Barta's bound for the Heisenberg model on a 12-site fragment of the simple cubic lattice

For 12 spins 1/2, H = Σ Sᵢ·Sⱼ over 16 bonds: 1–2, 1–8, 2–3, 2–4, 2–9, 3–5, 4–5, 4–11, 5–6, 5–12, 7–8, 8–9, 8–10, 9–11, 10–11, 11–12. Bound the lowest energy E with total Sᶻ = 2, and the step from E to the lowest energy with Sᶻ = 3.

Bounds are rounded outwards (lower ones down, upper ones up) unless marked “about”. Errors and the step's range come from the printed bounds.

Rotating the sublattice {2,5,8,11} by π about z (Marshall) makes every exchange element −1/2, so E ≥ min Hψ/ψ for any ψ > 0 on the 495 configurations with 4 spins down. By Lieb–Mattis the ground state has spin (8 − 4)/2 = 2, so E is its energy. If a counts antiparallel bonds, ψ = 1 has Hψ/ψ = 4 − a. As a is at most 16 and averages 16×2×4×8/(12×11) = 256/33, −12 ≤ E ≤ −3.757.

Take ψ = tᵃ with t = 1.32. Exchanging an antiparallel bond's spins adds −½t^(the change in a) to the diagonal energy. The worst configuration at each a:
a | configurations | down spins of the worst | Hψ/ψ
16 | 1 | {2,5,8,11} | −4 − ½(2t⁻³ + 8t⁻⁴ + 6t⁻⁵) ≥ −6.501
13 | 2 | {2,5,7,11} | −2.5 − ½(t³ + 2t⁻² + 3t⁻³ + 4t⁻⁴ + 3t⁻⁵) ≥ −5.910
12 | 8 | {2,5,8,10} | −2 − ½(t⁴ + 2t⁻¹ + 2t⁻² + 4t⁻³ + 3t⁻⁴) ≥ −6.214
11 | 22 | {2,4,5,8} | −1.5 − ½(t⁵ + 1 + 2t⁻¹ + 4t⁻² + 2t⁻³ + t⁻⁴) ≥ −6.509
10 | 36 | {4,5,8,9} | −1 − ½(4t + 4 + 2t⁻¹) ≥ −6.398
9 | 80 | {1,4,5,8} | −0.5 − ½(t³ + t² + 2t + 3 + 2t⁻¹) ≥ −6.099
8 | 118 | {3,5,8,10} | −½(2t⁴ + 2t + 2 + 2t⁻¹) ≥ −6.114
7 | 120 | {1,2,4,11} | 0.5 − ½(t⁵ + t⁴ + t² + t + 2 + t⁻¹) ≥ −5.932
6 | 68 | {2,4,9,11} | 1 − ½(2t⁵ + 4t²) ≥ −6.493
5 | 30 | {1,2,3,4} | 1.5 − ½(t⁵ + t⁴ + t³ + t² + t) ≥ −4.703
4 | 8 | {3,5,6,7} | 2 − ½(t⁴ + 2t³ + t²) ≥ −2.690
3 | 2 | {1,7,8,10} | 2.5 − ½(t⁵ + 2t⁴) ≥ −2.540
So E ≥ −6.509. Raising t worsens the row a = 11, and lowering it a = 16. Numerically, those values of a hold 15% and 42% of the true state's weight.

For comparison, H is the sum of the stars of 4 bonds around {2,5,8,11}, with the minima −(4 + 2)/4, so E ≥ −4×1.5 = −6.

The eigenvector certifies −5.79413 ≤ E ≤ −5.79412. Barta's and Rayleigh's bounds, each optimized, with parameters counted after symmetry and errors relative to that upper end:
  tᵃ (1 parameter): −6.507 (12%) and −5.455 (5.9%)
  a factor per bond and site (9 parameters): −6.014 (3.8%) and −5.641 (2.6%)
  + pairs at distance 2 (18 parameters): −5.951 (2.7%) and −5.735 (1.0%)
  + all pairs (23 parameters): −5.936 (2.4%) and −5.742 (0.90%)
Rayleigh's best t is about 1.536, and at its unrounded value Barta's bound is about −12.3.

With 3 spins down, such functions give [−4.248, −4.1203]. So by them alone the step lies between −4.248 + 5.742 = 1.494 and −4.1203 + 5.936 = 1.8157. That sector's eigenvector certifies [−4.12594, −4.12593], and the two eigenvectors narrow the difference to [1.66818, 1.6682].